Proving the ground-state spin of a linear σ bridge between a t₂g³ ion with an empty e_g orbital and an e_g³ ion as the crystal field varies

The cluster has seven orbitals and eight electrons, with model parameters in eV:
- ion A: orbitals xz, yz, xy and z² at ε = −3.5, with z² raised by 1; U = 3, J = 0.5
- ligand L: orbital z at ε = 0; no interaction
- ion B: orbitals z² and x²−y² at ε = −4.5, with x²−y² raised by 1; U = 3, J = 0.5
Each atom has Σ εᵢnᵢ + U Σ nᵢ↑nᵢ↓, plus Kanamori's (U − 5J/2)nᵢnⱼ − 2J Sᵢ·Sⱼ + J(c†ᵢ↑c†ᵢ↓cⱼ↓cⱼ↑ + h.c.) for each pair of its orbitals. The hopping −t Σσ (c†ᵢσ cⱼσ + h.c.) has t = 1.5 for A(z²)–L(z) and B(z²)–L(z).

Let H(λ) be this Hamiltonian with λ eV added to the levels of A(z²) and B(z²). E(S) is the finite model's lowest energy with eight electrons and total spin S. Which spin is lowest at each point of 0 ≤ λ ≤ 5?

Lower bounds are rounded down, intervals where the spin is proved are rounded inwards, and those that contain a crossing outwards. Percentages come from the printed intervals.

Values on a grid prove nothing in between, but each E is a minimum of functions linear in λ, and so is concave. It therefore lies above the chord through any two lower bounds, between their points, and below the straight line ⟨H(λ)⟩ of any one trial state, whose slope is that state's occupation of the raised orbitals. The lower bounds below come from verified Cholesky factorizations (the numbers of multiplets are 588 for S = 1 and 140 for S = 2; 2.2 s in all), and the lines from the lowest state at each point, rounded upwards.

λ | E(1) ≥ | line above E(1) | E(2) ≥ | line above E(2) | other spins ≥
0 | −13.5869 | −13.5868 + 2.3736λ | −13.5650 | −13.5649 + 2.3709λ | −11.9963
0.5 | −12.4142 | −13.5734 + 2.3187λ | −12.3941 | −13.1103 + 1.4326λ | −10.8367
0.55 | −12.2984 | −13.5708 + 2.3136λ | −12.3227 | −13.1061 + 1.4247λ | −10.7221
1 | −11.5627 | −12.8533 + 1.2907λ | −11.6965 | −13.0568 + 1.3605λ | −10.0634
2 | −10.3107 | −12.7456 + 1.2175λ | −10.3923 | −12.9034 + 1.2557λ | −8.8097
3 | −9.1206 | −12.6176 + 1.1657λ | −9.1731 | −12.7352 + 1.1875λ | −7.6194
3.5 | −8.5429 | −12.5529 + 1.1458λ | −8.5859 | −12.6542 + 1.1625λ | −7.3261
3.7 | −8.3145 | −12.5274 + 1.1387λ | −8.3543 | −12.6229 + 1.1538λ | −7.2611
3.8 | −8.2324 | −9.3951 + 0.3061λ | −8.2391 | −12.6075 + 1.1497λ | −7.2301
5 | −7.9240 | −8.9977 + 0.2148λ | −6.8848 | −12.4367 + 1.1105λ | −6.9222

The lines above E(2) from λ = 2 and 3 meet at λ ≈ 2.4663, at a height of −9.8065. The nearest rival chord, under E(1), is at −9.7558 there and clears both ends too, so S = 2 on that whole interval. Between λ = 5 and 3.8, the chord under E(2) minus the line −8.9977 + 0.2148λ above E(1) goes from 1.0389 to −0.05764, which gives S = 1 from 5 down to 3.864. Between λ = 3.8 and 5, the chord under E(1) minus the line −12.6075 + 1.1497λ above E(2) goes from 0.00624 to −1.0650, which gives S = 2 from 3.8 up to 3.8069. The points were chosen one at a time, each near the middle of a long stretch that was still open. Using every interval's chords and the lines from its two ends, they decide this much:

point added | proved | share of the range left open
0 and 5 | S = 1 on (0, 0.02) and (4.08, 5) | 81%
2 | S = 1 on (0, 0.02) and (3.92, 5); S = 2 on (1.79, 2.17) | 70%
1 | S = 1 on (0, 0.04) and (3.92, 5); S = 2 on (0.8, 2.17) | 50%
3 | S = 1 on (0, 0.04) and (3.89, 5); S = 2 on (0.8, 3.08) | 31%
3.5 | S = 1 on (0, 0.04) and (3.87, 5); S = 2 on (0.8, 3.55) | 22%
0.5 | S = 1 on (0, 0.52) and (3.87, 5); S = 2 on (0.58, 3.55) | 7.6%
3.7 | S = 1 on (0, 0.52) and (3.87, 5); S = 2 on (0.58, 3.74) | 3.8%
3.8 | S = 1 on (0, 0.521) and (3.809, 5); S = 2 on (0.575, 3.806) | 1.1%
0.55 | S = 1 on (0, 0.5224) and (3.8088, 5); S = 2 on (0.5229, 3.8069) | 0.048%

The triplet and the quintet cross somewhere in 0.5224 ≤ λ ≤ 0.5229. At λ = 0.5 their lines' slopes are 2.3187 and 1.4326, so raising λ favours the quintet. The quintet and the triplet cross somewhere in 3.8069 ≤ λ ≤ 3.8088. At λ = 3.8 their lines' slopes are 1.1497 and 0.3061, so raising λ favours the triplet.